The transverse-field Ising model on an 8-site fragment of the triangular lattice, at Γ = 2

With Pauli matrices on 8 sites, H = C − Γ Σ Xᵢ and C = Σ J ZᵢZⱼ over 13 bonds:
J = 2 on 6–8
J = 1 on 1–2, 1–4, 2–4, 2–5, 3–5, 3–6, 5–6, 5–7
J = −1 on 2–3, 4–5, 6–7, 7–8
Bound the lowest energy E₀.

Bounds are rounded outwards (lower ones down, upper ones up), and the values g(b) are rounded down before they are summed. Errors come from the printed bounds.

C is least, −8, in 8 configurations, such as {2,3,6,7} down, which frustrates 1–4, 3–6, 7–8. So −8 − 8×2 = −24 ≤ E₀ ≤ −16, the energy with every X = 1. Give each site half of its bonds' energy, of size at most ½Σ|J|. Xᵢ anticommutes with that, so E₀ ≥ −√(2² + 1²) − 4×√(2² + 1.5²) − √(2² + 2²) − 2×√(2² + 2.5²) ≥ −21.468. That ignores frustration. Sharing out only 0.75C, and bounding the rest by C's minimum, E₀ ≥ −0.25×8 − √(2² + 0.75²) − 4×√(2² + 1.125²) − √(2² + 1.5²) − 2×√(2² + 1.875²) ≥ −21.298.

No off-diagonal element is positive, so E₀ ≥ min Hψ/ψ over configurations, for any ψ > 0 (Barta). Take ψ = r^(C/2) with r = 0.802. If flipping site i raises C by 2bᵢ, then Hψ/ψ = Σ g(bᵢ) with g(b) = −b/2 − 2×0.802ᵇ, which is at least −3.164 at b = 5, −2.828 at 4, −2.532 at 3, −2.287 at 2, −2.104 at 1, −2 at 0, −1.994 at −1, −2.11 at −2, −2.378 at −3, −2.835 at −4, −3.528 at −5. The worst configuration at each value of C:
C | configurations | down spins of the worst | Hψ/ψ
−8 | 8 | {2,3,6,7} | g(5) + g(4) + g(3) + 4g(1) + g(0) ≥ −18.94
−6 | 22 | {1,4,5} | g(5) + g(4) + g(3) + 2g(1) + g(0) + 2g(−1) ≥ −18.72
−4 | 32 | {1,3,6,7} | 2g(3) + g(2) + 3g(1) + g(−1) + g(−2) ≥ −17.767
−2 | 44 | {2,3,7} | g(4) + 2g(3) + g(1) + g(0) + g(−1) + 2g(−3) ≥ −18.746
0 | 48 | {1,4,5,7} | g(4) + g(3) + 2g(1) + g(0) + 3g(−3) ≥ −18.702
2 | 40 | {2,3,5,6,7} | g(2) + 2g(1) + g(0) + 3g(−1) + g(−5) ≥ −18.005
4 | 32 | {1,2,7} | g(3) + g(1) + 2g(0) + g(−1) + 2g(−3) + g(−5) ≥ −18.914
6 | 20 | {1,4,7} | g(2) + g(0) + 3g(−1) + 2g(−3) + g(−5) ≥ −18.553
8 | 8 | {1,2,4,5,7} | g(1) + 2g(−1) + g(−2) + 3g(−3) + g(−4) ≥ −18.171
10 | 2 | {1,2,4,7} | 2g(−1) + 2g(−2) + 3g(−3) + g(−5) ≥ −18.87
So Barta's bound is E₀ ≥ −18.94.

The eigenvector certifies −17.88329 ≤ E₀ ≤ −17.88328. It has mean X ≈ 0.89, and weight ≈ 0.18 on the 8 minima of C. Optimized Barta and Rayleigh bounds, with sizes counted after symmetry, and errors from that upper end relative to the 1.88328 that it gains below −16:
  log ψ ∝ C (1 parameter): −18.933 (56%) and −17.837 (2.5%)
  a weight per bond (13 parameters): −18.329 (24%) and −17.865 (0.97%)
  + ZᵢZⱼ at distance 2 (23 parameters): −18.051 (8.9%) and −17.8820 (0.068%)
  + all ZᵢZⱼ (28 parameters): −18.028 (7.7%) and −17.8821 (0.063%)
  + any function of each bᵢ (39 parameters, 0.1 s): −17.908 (1.3%) and −17.88324 (<0.01%)
Minimizing ⟨H⟩ subject only to ⟨O†O⟩ ≥ 0 needs no enumeration. It gives −18.035 (8.1%; 92 moments) with O spanned by 1 and single Paulis, −18.035 (8.1%; 210 moments) with bond ZZ too and −17.8845 (0.065%; 1289 moments, 1 s) with all bond strings.

The two simple lower bounds at other fields, each retuned, with wC shared out among the sites and the rest bounded by C's minimum:
Γ | w | anticommutation ≥ | r | Barta ≥ | E₀ ≤
0.25 | 0.1 | −9.67 | 0.51 | −8.82 | −8.42
1 | 0.4 | −14.66 | 0.696 | −12.53 | −11.42
3 | 1 | −28.00 | 0.8556 | −26.13 | −25.28
10 | 1 | −81.32 | 0.9517 | −80.71 | −80.39